Choosing moments to bound the energy of a C₁₄H₁₄ hydrocarbon with one hexagon in the Pariser–Parr–Pople model

The molecule is C₁₄H₁₄, with the SMILES C=CC(=C)C1=C(C=C)C(=C)C(=C)C=C1. Its 14 carbons, numbered in that order, have one π orbital each, and the 14 bonds are 1–2–3–4, 5–6–7–8, 9–10, 11–12, 13–14, 3–5, 5–14, 6–9, 9–11 and 11–13. The Hamiltonian is H = −Σ tᵢⱼhᵢⱼ + U Σ nᵢ↑nᵢ↓ + Σ Vᵢⱼ(nᵢ − 1)(nⱼ − 1), where hᵢⱼ = Σσ (c†ᵢσ cⱼσ + h.c.) hops along a bond. The hopping tᵢⱼ is 2.2 eV on 2–3, 3–5, 5–14, 6–7, 6–9, 9–11 and 11–13, and 2.6 eV on the other bonds, with U = 11.26 eV. The geometry is idealized as flat, with bonds of 1.4 Å, regular rings, radial bonds from the rings and 120° angles in the chains; 1–2–3–5, 2–3–5–6 and 5–6–7–8 are trans. The last sum has each pair of atoms once. At r Å apart, Vᵢⱼ is Ohno's form U/√(1 + (Ur/14.4)²) rounded to 0.01 eV, which at the shortest distances gives 7.59 eV at 1.40 Å, 5.25 eV at 2.425 Å and 4.68 eV at 2.80 Å.

E₀ is the lowest energy of this finite lattice model with 14 π electrons. Which of nine families of constraints raise a lower bound on it most?

Bounds are rounded outwards (lower ones down, upper ones up). Unless stated otherwise, gaps and percentages come from the printed numbers.

The Hückel levels are ±5.594, ±4.370, ±3.633, ±3.003, ±2.275, ±1.671 and ±0.792 eV, so 14 free electrons close a shell below a gap of 1.584 eV, at a total of −42.68 eV. With the interaction, the best determinant found, which breaks spin symmetry with |n↑ − n↓| up to 0.40, gives E₀ ≤ −28.571 eV, and a matrix-product state of bond dimension 200 gives E₀ ≤ −30.787 eV. Their difference, 2.216 eV, serves as the correlation energy.

A ground state makes the matrix ⟨A†B⟩ positive semidefinite for A, B in any list of operators, and has ⟨A†(Σnᵢ − 14)⟩ = 0, so the least ⟨H⟩ under these conditions is a lower bound. The first list has 1, cᵢσ, nᵢ, nᵢ↑nᵢ↓, cᵢ↑cᵢ↓, the spins Sᵢ and their adjoints. Averaging over spin rotations and particle–hole conjugation leaves 427 unknown moments, and the bound is −42.677 eV, which up to rounding is no better than dropping the interaction. No state has the optimal moments found. They make atom 2 empty, single and double with probabilities p₀ = 0.000, p₁ = 1.000 and p₂ = 0.000, for which Cauchy–Schwarz limits √(⟨h₁₂⟩² + ⟨h₂₃⟩²) to √(8p₁)(√p₀ + √p₂) = 0.00, yet they have √(1.859² + 0.727²) = 2.00.

At atom 3 the equations of motion are
  [c₃↑, H] = −2.2c₂↑ − 2.6c₄↑ − 2.2c₅↑ + 11.26n₃↓c₃↑ + φc₃↑,
  [n₃↓c₃↑, H] = 11.26n₃↓c₃↑ + φn₃↓c₃↑ − 2.2(n₃↓c₂↑ − S⁻₃c₂↓ + c†₂↓c₃↑c₃↓) − 2.6(n₃↓c₄↑ − S⁻₃c₄↓ + c†₄↓c₃↑c₃↓) − 2.2(n₃↓c₅↑ − S⁻₃c₅↓ + c†₅↓c₃↑c₃↓),
where φ = 7.59(n₂ − 1) + 7.59(n₄ − 1) + 7.59(n₅ − 1) + 5.25(n₁ − 1) + … is the potential of the other atoms.
They suggest some of these nine candidates, each taken together with adjoints, spin-rotated images and i ↔ j:
- Hubbard operators: nᵢ↓cᵢ↑ on the 14 atoms
- bond hops: c†ᵢσ cⱼσ′ on the 14 bonds
- bond pairs: cᵢσ cⱼσ′ on the 14 bonds
- spin-dressed electrons: Sᶻᵢcⱼ↑ + S⁻ᵢcⱼ↓ on the 14 bonds
- charge-dressed electrons: nᵢcⱼ↑ on the 14 bonds
- spin-3/2 operators: S⁺ᵢcⱼ↓ on the 14 bonds
- assisted hops: Σσ (nᵢ,−σ − ½)c†ᵢσ cⱼσ on the 14 bonds
- distant spin dressings: Sᶻᵢcₖ↑ + S⁻ᵢcₖ↓ on the 19 pairs i, k two bonds apart
- three-site density matrices: ρ ⪰ 0 on the 19 connected triples

Each round tries every candidate left. The table gives the share of the remaining gap that it closes, and the best is kept. A row ends when its family is kept, and too large means over 3500 moments. We stop after six rounds. Figures for sets whose bounds aren't printed use unrounded values.

candidate | round 1 | round 2 | round 3 | round 4 | round 5 | round 6
Hubbard operators | 58% | 13% | 12% | 10% | 21%
bond hops | 84%
bond pairs | 35% | 16% | 31% | 4% | 6% | 2%
spin-dressed electrons | 0% | 17%
charge-dressed electrons | 49% | 8% | 18% | 18%
spin-3/2 operators | 0% | 0.5% | 0.5% | 0.5% | <0.1% | 0%
assisted hops | 34% | 7% | 19% | 11% | 12% | too large
distant spin dressings | 0% | 1% | 0.3% | 4% | too large | too large
three-site density matrices | 58% | 14% | 39%

round | added | moments | largest block | seconds for the kept set | E₀ ≥ | gap/correlation energy
1 | bond hops | 940 | 29 | 1.2 | −32.660 | 85%
2 | spin-dressed electrons | 1266 | 42 | 1.9 | −32.347 | 70%
3 | three-site density matrices | 1817 | 42 | 7.5 | −31.744 | 43%
4 | charge-dressed electrons | 2379 | 70 | 14 | −31.574 | 36%
5 | Hubbard operators | 2720 | 84 | 16 | −31.406 | 28%
6 | bond pairs | 2864 | 84 | 20 | −31.391 | 27%

The spin-dressed electrons work together with the bond hops: they raise the bound by under 0.001 eV in round 1, but by 0.313 eV in round 2. Once the bond hops are in, the gain from three-site density matrices falls from 6.875 eV to 0.254 eV. Leaving one family out of the final set multiplies its gap by 3.3 (bond hops), 1.74 (spin-dressed electrons), 1.13 (three-site density matrices), 1.39 (charge-dressed electrons), 1.23 (Hubbard operators) and 1.02 (bond pairs).

Here are some uncertified moments of the optima found, beside the trial state's. Some spin correlations are left out.

moment | round 1 | round 2 | round 6 | trial state
⟨n₁↑n₁↓⟩ | 0.160 | 0.161 | 0.166 | 0.168
⟨n₂↑n₂↓⟩ | 0.179 | 0.180 | 0.181 | 0.182
⟨n₃↑n₃↓⟩ | 0.190 | 0.194 | 0.196 | 0.195
⟨n₄↑n₄↓⟩ | 0.154 | 0.150 | 0.160 | 0.166
⟨n₅↑n₅↓⟩ | 0.190 | 0.198 | 0.197 | 0.197
⟨h₁₂⟩ | 1.731 | 1.743 | 1.776 | 1.791
⟨h₂₃⟩ | 0.721 | 0.707 | 0.639 | 0.609
⟨h₃₄⟩ | 1.614 | 1.600 | 1.637 | 1.690
⟨h₃₅⟩ | 0.803 | 0.773 | 0.694 | 0.611
⟨h₅₆⟩ | 1.353 | 1.349 | 1.380 | 1.472
⟨S₁·S₂⟩ | – | −0.425 | −0.446 | −0.449
⟨S₂·S₃⟩ | – | −0.068 | −0.065 | −0.058
⟨S₃·S₄⟩ | – | −0.355 | −0.386 | −0.400
⟨S₃·S₅⟩ | – | −0.072 | −0.077 | −0.057

The mean occupations per one-electron orbital, each rounded on its own, are:

level | round 1 | round 2 | round 6 | trial state
−5.594 | 1.983 | 1.979 | 1.980 | 1.976
−4.370 | 1.982 | 1.971 | 1.966 | 1.958
−3.633 | 1.983 | 1.968 | 1.962 | 1.954
−3.003 | 1.990 | 1.965 | 1.948 | 1.944
−2.275 | 1.972 | 1.949 | 1.933 | 1.927
−1.671 | 1.970 | 1.940 | 1.905 | 1.908
−0.792 | 1.972 | 1.925 | 1.766 | 1.831
0.792 | 0.028 | 0.075 | 0.234 | 0.169
1.671 | 0.030 | 0.060 | 0.095 | 0.092
2.275 | 0.028 | 0.051 | 0.067 | 0.073
3.003 | 0.010 | 0.035 | 0.052 | 0.056
3.633 | 0.017 | 0.032 | 0.038 | 0.047
4.370 | 0.018 | 0.029 | 0.034 | 0.042
5.594 | 0.017 | 0.021 | 0.020 | 0.024

With the multipliers checked in interval arithmetic, the families kept give −31.391 ≤ E₀ ≤ −30.787 eV.